The best shape of cluster for the spinless t–V model on the hexagonal close-packed lattice at n = 1/2

Spinless fermions move on an infinite three-dimensional lattice with sites A and B in each cell. Each cell's bonds, with the far end's cell offset in brackets, are of two types:
  α: A–B, B–A(1,0,0), B–A(0,1,0), B–A(0,0,1), B–A(1,0,1), B–A(0,1,1)
  β: A–A(1,0,0), B–B(1,0,0), A–A(0,1,0), B–B(0,1,0), A–A(1,−1,0), B–B(1,−1,0)
Each site has twelve bonds.

  H = Σ_bonds [−t T_ij + V q_i q_j],

with T_ij = c†_i c_j + h.c. and q_i = n_i − ½. Here t = 1 and V = 1. There are n = 1/2 fermions per site, or 1 per cell, and e is the ground-state energy per site.

Which of these clusters of eight sites gives the highest lower bound on e? Sites are named by position, so B100 is site B of cell (1,0,0).
  (a) A010 B010 B110 A120 B120 A121 B200 B210
  (b) A020 B020 A030 B100 B110 B120 A121 A130
  (c) A010 B010 A011 A020 B020 A021 A100 B110
  (d) A011 A021 B100 B101 B110 A111 B111 A201
  (e) A011 B011 B021 B100 A101 B101 A111 A112
  (f) A020 B020 A110 B110 A120 A210 A220 A300
  (g) B000 A001 B001 B010 A011 B100 A101 A111
  (h) A010 B010 A020 B020 B100 A110 B110 A120
  (i) A000 B000 A010 B010 A100 B100 A110 B110

Bounds are rounded outwards (lower ones down, upper ones up). Gaps come from the printed numbers.

Averaging a ground state over the lattice's symmetries keeps its energy and gives equivalent terms equal means. All sites are equivalent. So if a cluster operator h has the same total coefficient, for each type of term, as one cell of H − μ Σ q_i, then 2e = ⟨h⟩, which is at least the lowest level λ of h over all sectors of particle number. Each bound has its own best μ, and a cluster's means refer to a mixture of the lowest states of h with the right density. A cell has six α bonds and six β bonds, so with the sites numbered as listed, equal weights are:
cluster | bonds | shape | weight of a bond (α, β) | of a site
(a) | α 12 34 36 45 56, β 23 35 37 38 58 78 | four triangles, two dangling sites | 6/5, 1 | 1/4
(b) | α 12 23 27 57 67 68, β 13 25 26 38 45 56 | five triangles, 4-ring, one dangling site | 1, 1 | 1/4
(c) | α 12 23 24 26 45 56, β 14 17 25 28 36 58 | five triangles, one dangling site | 1, 1 | 1/4
(d) | α 36 38 46 48 56 67, β 12 16 26 35 47 68 | five triangles | 1, 1 | 1/4
(e) | α 12 27 28 45 47 56 67 68, β 15 17 23 26 57 | six triangles, one dangling site | 3/4, 6/5 | 1/4
(f) | α 12 25 34 45 46, β 13 15 24 35 36 56 57 67 68 | eight triangles, one dangling site | 6/5, 2/3 | 1/4
(g) | α 12 15 17 23 35 37 45 48 67 68, β 14 16 25 27 46 57 58 78 | 14 triangles | 3/5, 3/4 | 1/4
(h) | α 12 23 26 34 48 56 67 78, β 13 16 24 25 27 36 38 47 57 68 | 14 triangles | 3/4, 3/5 | 1/4
(i) | α 12 23 25 34 47 56 67 78, β 13 15 24 26 35 37 46 48 57 68 | 14 triangles | 3/4, 3/5 | 1/4

Upper bounds come from trial states. Uncorrelated sites, filled at random, have energy 0. A Hartree–Fock state with about equal densities on all sites gives e ≤ −1.3778. Separate rods holding 11/18 of the bonds, in matrix-product states of bond dimension 50, give e ≤ −1.0957. A gap is the distance from a lower bound to −1.3778, relative to the energy 1.3778 gained over the uncorrelated sites.

Each bound is at its best μ. N lists the particle numbers in one optimal mixture, with uncertified probabilities.
cluster | equal weights | optimized weights | gap | N | seconds
(a) | −3.4104 | −2.6231 | 90% | 3 (0.337), 4 (0.326), 5 (0.337) | 0.4
(b) | −3.3629 | −2.4368 | 77% | 3 (0.126), 4 (0.748), 5 (0.126) | 0.8
(c) | −3.1846 | −2.6223 | 90% | 3 (0.247), 4 (0.507), 5 (0.246) | 0.6
(d) | −3.3267 | −2.5840 | 88% | 2 (0.017), 3 (0.438), 4 (0.383), 6 (0.007), 7 (0.154), others (0.001) | 0.3
(e) | −3.1141 | −2.5015 | 82% | 3 (0.237), 4 (0.526), 5 (0.237) | 0.5
(f) | −2.9723 | −2.3471 | 70% | 3 (0.12), 4 (0.76), 5 (0.12) | 0.5
(g) | −2.3841 | −2.1153 | 54% | 3 (0.09), 4 (0.82), 5 (0.09) | 0.4
(h) | −2.4636 | −2.2293 | 62% | 4 | 0.3
(i) | −2.3434 | −2.1994 | 60% | 4 | 0.2

Cluster (g) is best after optimization, while with equal weights (i) is best. Reweighting helps (b) most, by 0.9261.

The weights of (a), at μ = 1.39, round to
  h = −3.38(T_34 + T_36)/2 − 2.62(T_45 + T_56)/2 − 0.53 T_23 − 1.51 T_35 − 0.48 T_37 − 1.96 T_38 − 1.51 T_58 − 0.01 T_78 + 3.83(q_3 q_4 + q_3 q_6)/2 + 2.17(q_4 q_5 + q_5 q_6)/2 + 0.34 q_2 q_3 + 3.87 q_3 q_5 + 0.97 q_3 q_7 + 0.48 q_3 q_8 − 0.26 q_5 q_8 + 0.6 q_7 q_8 + 0.05 q_2 − 1.42 q_3 + 0.03(q_4 + q_6)/2 − 1.34 q_5 − 0.03 q_7 − 0.07 q_8.
With 0, 1, 2, … fermions the lowest levels are about 4.39, −4.56, −5.247, −5.248, −5.249, −5.249, −5.243, −3.96, 1.61. The proved minimum gives e ≥ −5.2492/2 = −2.6246. A separate certificate, not shown, has less rounded coefficients, and its own minimum over all particle numbers gives −2.6231.

The weights of (i), at μ = 2.04, round to
  h = −1.27(T_12 + T_78)/2 − 3.42(T_23 + T_25 + T_47 + T_67)/4 − 1.31(T_34 + T_56)/2 − 2.04(T_13 + T_15 + T_48 + T_68)/4 − 2.22(T_24 + T_26 + T_37 + T_57)/4 − 1.74(T_35 + T_46)/2 + 0.42(q_1 q_2 + q_7 q_8)/2 + 4.08(q_2 q_3 + q_2 q_5 + q_4 q_7 + q_6 q_7)/4 + 1.5(q_3 q_4 + q_5 q_6)/2 + 0.68(q_1 q_3 + q_1 q_5 + q_4 q_8 + q_6 q_8)/4 + 3.71(q_2 q_4 + q_2 q_6 + q_3 q_7 + q_5 q_7)/4 + 1.61(q_3 q_5 + q_4 q_6)/2 − 0.49(q_1 + q_8)/2 − 1.49(q_2 + q_7)/2 − 2.1(q_3 + q_4 + q_5 + q_6)/4.
The levels are about 5.04, −0.55, −3.51, −4.360, −4.399, −4.35, −3.65, −1.88, 0.96. The proved minimum gives e ≥ −4.3992/2 = −2.1996. A separate certificate with less rounded coefficients gives −2.1994.

For (g), at μ = 2.42, h is the sum over rows of the coefficient times the average of the operators.
operators | equal share | mean at equal shares (uncertified) | optimized coefficient, rounded
T_ij on α bonds, total −6:
  T_12 | 1/10 | 0.47 | −0.4
  T_15, T_17 | 1/5 | 0.02 | −2.03
  T_23 | 1/10 | 0.58 | −0.68
  T_35, T_37 | 1/5 | 0.41 | −1.83
  T_45, T_67 | 1/5 | 0.57 | −0.41
  T_48, T_68 | 1/5 | 0.28 | −0.65
T_ij on β bonds, total −6:
  T_14, T_16 | 1/4 | 0.52 | −0.64
  T_25, T_27 | 1/4 | 0.32 | −2.41
  T_46 | 1/8 | 0.16 | −0.25
  T_57 | 1/8 | −0.06 | −1.35
  T_58, T_78 | 1/4 | 0.46 | −1.35
q_i q_j on α bonds, total 6:
  q_1 q_2 | 1/10 | −0.08 | 0.87
  q_1 q_5, q_1 q_7 | 1/5 | 0.003 | 2.5
  q_2 q_3 | 1/10 | −0.08 | 0.47
  q_3 q_5, q_3 q_7 | 1/5 | −0.06 | 1.32
  q_4 q_5, q_6 q_7 | 1/5 | −0.08 | 0.62
  q_4 q_8, q_6 q_8 | 1/5 | −0.03 | 0.22
q_i q_j on β bonds, total 6:
  q_1 q_4, q_1 q_6 | 1/4 | −0.08 | 0.84
  q_2 q_5, q_2 q_7 | 1/4 | −0.03 | 2.3
  q_4 q_6 | 1/8 | −0.03 | −0.03
  q_5 q_7 | 1/8 | −0.0009 | 1.63
  q_5 q_8, q_7 q_8 | 1/4 | −0.05 | 1.26
q_i, total −4.84:
  q_1 | 1/8 | 0.05 | −0.29
  q_2 | 1/8 | −0.06 | −1
  q_3 | 1/8 | −0.18 | −0.44
  q_4, q_6 | 1/4 | 0.01 | −0.36
  q_5, q_7 | 1/4 | 0.04 | −2.72
  q_8 | 1/8 | 0.08 | −0.03
The levels are about 5.42, −1.87, −3.43, −4.229, −4.236, −4.233, −4.13, −2.57, 0.58. The proved minimum gives e ≥ −4.2364/2 = −2.1182. A separate certificate with less rounded coefficients gives −2.1153. Equal weights let ⟨T_14⟩ exceed ⟨T_57⟩ by 0.58, and the optimum brings both to about 0.34.

The gap 0.7375 of (g) splits among the terms of H by the difference of their uncertified means:
term | coefficient per site | mean in the bound | in the best trial state | part of the gap
T_ij on α bonds | −3 | 0.277 | 0.218 | 0.177
T_ij on β bonds | −3 | 0.336 | 0.218 | 0.354
q_i q_j on α bonds | 3 | −0.044 | −0.012 | 0.096
q_i q_j on β bonds | 3 | −0.049 | −0.012 | 0.111

Two shapes can share H, each adding its own λ. Pairing (g) with (a), (b), (c), (d), (e), (f), (h) or (i) gains nothing at this precision.

Result: −2.1153 ≤ e ≤ −1.3778, a gap of 54%. The lower bound comes from the separate certificate for cluster (g).

With V tripled, the optimized bounds become (a) −3.4335, (b) −3.3394, (c) −3.4056, (d) −3.3535, (e) −3.2806, (f) −3.1033, (g) −2.7726, (h) −2.7823 and (i) −2.8561, so the lead is unchanged.